Klein–Gordon levels of a spinless particle in a charge screened by an exponential cloud, from both sides

In the continuum in three dimensions (ħ = c = 1, unit mass), (E − V)²ψ = (1 − ∇²)ψ with V = −0.45(1/r + 0.05)e^(−0.1r). The less singular solution is taken at r = 0. Bound the lowest positive E for ℓ = 0 and ℓ = 1. Errors are relative to the binding energy 1 − E.

Bounds are rounded outwards (lower ones down, upper ones up). Errors come from the printed numbers.

In each sector, and for any φ(r), completing a square gives 1 − ∇² ≥ M = 1 + φ′ + (2ℓ + 2)φ/r − φ². A solution needs (E − V)² ≥ M somewhere, and V ≤ 0, so E ≥ inf L with L = V + √M. From above, a trial energy E < 1 is at or above the level once ⟨(E − V)²⟩ ≥ 1 + ⟨p²⟩ in some state, so any reduced radial function u gives E ≤ ⟨V⟩ + √(1 + ⟨p²⟩ − ⟨V²⟩ + ⟨V⟩²). From a simple start, and with coefficients from convex optimization, each step adds the term that does best and can be rounded and proved in interval arithmetic, with near ties going to the shorter formula. A few of the others, picked by rank, are compared with it, using unrounded and uncertified optima. The tables give L at a few radii, the lower bound's error, and the time to round and prove it. Errors are measured from the middle of a validated node count's interval.

Take ℓ = 0. As V ≥ −0.45/r, N = ½ + √(0.25 − 0.2025) ≈ 0.717945 gives E ≥ N/√(N² + 0.2025) ≥ 0.847 (17%).
1. With φ = 0.3/r + 0.513, M = 0.21/r² + 0.7182/r + 0.736831 and L ≥ 0.858, tightest at r ≈ 0.44 and ∞.
2. Adding r/(5 + r) removes 81% of the error. That gain would be 95% as large with e^(−0.2r) and 37% with e^(−r). With φ = 0.2821/r + 0.54 − 0.043r/(5 + r), M = 0.20251959/r² + 0.775332/r + 0.7084 − 0.1047394/(5 + r) + 0.04644r/(5 + r) + 0.043r/(5 + r)² − 0.001849r²/(5 + r)² and L ≥ 0.8674, tightest at r ≈ 1.3.
3. Adding r e^(−0.2r) removes 92% of the error. That gain would be 99.6% as large with r/(25 + r²) and 40% with 1/(0.5 + r). With φ = 0.2821/r + 0.5308 − 0.037r/(5 + r) + 0.0071r e^(−0.2r), φ′ + 2φ/r = 0.2821/r² + 1.0616/r − 0.037(15 + 2r)/(5 + r)² + 0.00142(15 − r)e^(−0.2r) and L ≥ 0.86945, tightest at r ≈ 0.26 and 1.9.
4. Adding e^(−0.2r) removes 56% of the error. That gain would be 89% as large with r/√(4 + r²) and 18% with r/(1 + r²). With φ = 0.282056/r + 0.556 − 0.063r/(5 + r) + 0.0066r e^(−0.2r) − 0.02469e^(−0.2r), φ′ + 2φ/r = 0.282056/r² + 1.112/r − 0.063(15 + 2r)/(5 + r)² + 0.00132(15 − r)e^(−0.2r) + 0.004938(r − 10)e^(−0.2r)/r and L ≥ 0.869548, tightest at r ≈ 0.62 and 3.1.
A node count gives 0.86962409 < E < 0.86962410.
step | L(0.1) | L(0.66) | L(1.7) | L(3.5) | L(7) | error | time
1 | 0.900 | 0.860 | 0.868 | 0.873 | 0.875 | 8.9% | 40 ms
2 | 0.8792 | 0.8690 | 0.8677 | 0.8708 | 0.8751 | 1.7% | 0.1 s
3 | 0.86953 | 0.86949 | 0.86946 | 0.86971 | 0.87188 | 0.13% | 0.2 s
4 | 0.869884 | 0.869549 | 0.869600 | 0.869562 | 0.87066 | 0.058% | 0.4 s
u = r e^(−0.65r) has ⟨p²⟩ = 0.4225, ⟨V⟩ = −59319/219520 ≈ −0.2702 and ⟨V²⟩ = 0.15851355, so the root is about 1.1563 and E ≤ 0.887 (13%). u = r^0.72 e^(−0.532r) has ⟨p²⟩ ≈ 0.64323636, ⟨V⟩ ≈ −0.31022786 and ⟨V²⟩ ≈ 0.34742037, so the root is about 1.17985479 and E ≤ 0.8696270 (0.0022%). The Schrödinger level, near 0.9208 with its rest mass, is too high by about 39%.

Take ℓ = 1. As V ≥ −0.45/r, N = ½ + √(2.25 − 0.2025) ≈ 1.93091 gives E ≥ N/√(N² + 0.2025) ≥ 0.9739 (305%).
1. With φ = 0.6/r + 0.147, M = 1.44/r² + 0.4116/r + 0.978391 and L ≥ 0.98901, tightest at r ≈ 5.6 and ∞.
2. Adding e^(−0.02r) removes 98% of the error. That gain would be 99% as large with r/√(2500 + r²). With φ = 0.0691/r + 0.105 + 0.128e^(−0.02r), M = 0.20252519/r² + 0.405489/r + 0.988975 + 0.4943104e^(−0.02r)/r − 0.02944e^(−0.02r) − 0.016384e^(−0.04r) and L ≥ 0.99344, tightest at r ≈ 8.1 and 32.
3. Adding r e^(−0.1r) removes 98% of the error. That gain would be 97% as large with e^(−0.2r). With φ = 0.07/r + 0.107 + 0.11872e^(−0.02r) + 0.001331r e^(−0.1r), φ′ + 4φ/r = 0.21/r² + 0.428/r + 0.0023744(200/r − 1)e^(−0.02r) + 0.0001331(50 − r)e^(−0.1r) and L ≥ 0.9935474, tightest at r ≈ 3.1, 8.9 and 23.
A node count gives 0.99354926 < E < 0.99354927.
step | L(3) | L(6.3) | L(11) | L(18) | L(30) | error | time
1 | 1.00163 | 0.98921 | 0.99265 | 0.99500 | 0.99498 | 70% | 50 ms
2 | 0.99451 | 0.99349 | 0.99348 | 0.99353 | 0.99346 | 1.7% | 0.1 s
3 | 0.9935475 | 0.9935486 | 0.9935481 | 0.9935490 | 0.9935590 | 0.029% | 0.2 s
u = r² e^(−0.21r) has ⟨p²⟩ = 0.0441, ⟨V⟩ ≈ −0.0278429 and ⟨V²⟩ ≈ 0.0014453, so the root is about 1.0214842 and E ≤ 0.993642 (1.4%). u = r^1.82 e^(−0.194r) has ⟨p²⟩ ≈ 0.0455881, ⟨V⟩ ≈ −0.0285823 and ⟨V²⟩ ≈ 0.0016075, so the root is about 1.0221534 and E ≤ 0.993572 (0.35%).

Without the node counts, the best bounds above put the step from one of these levels to the next between 0.12392 and 0.12403.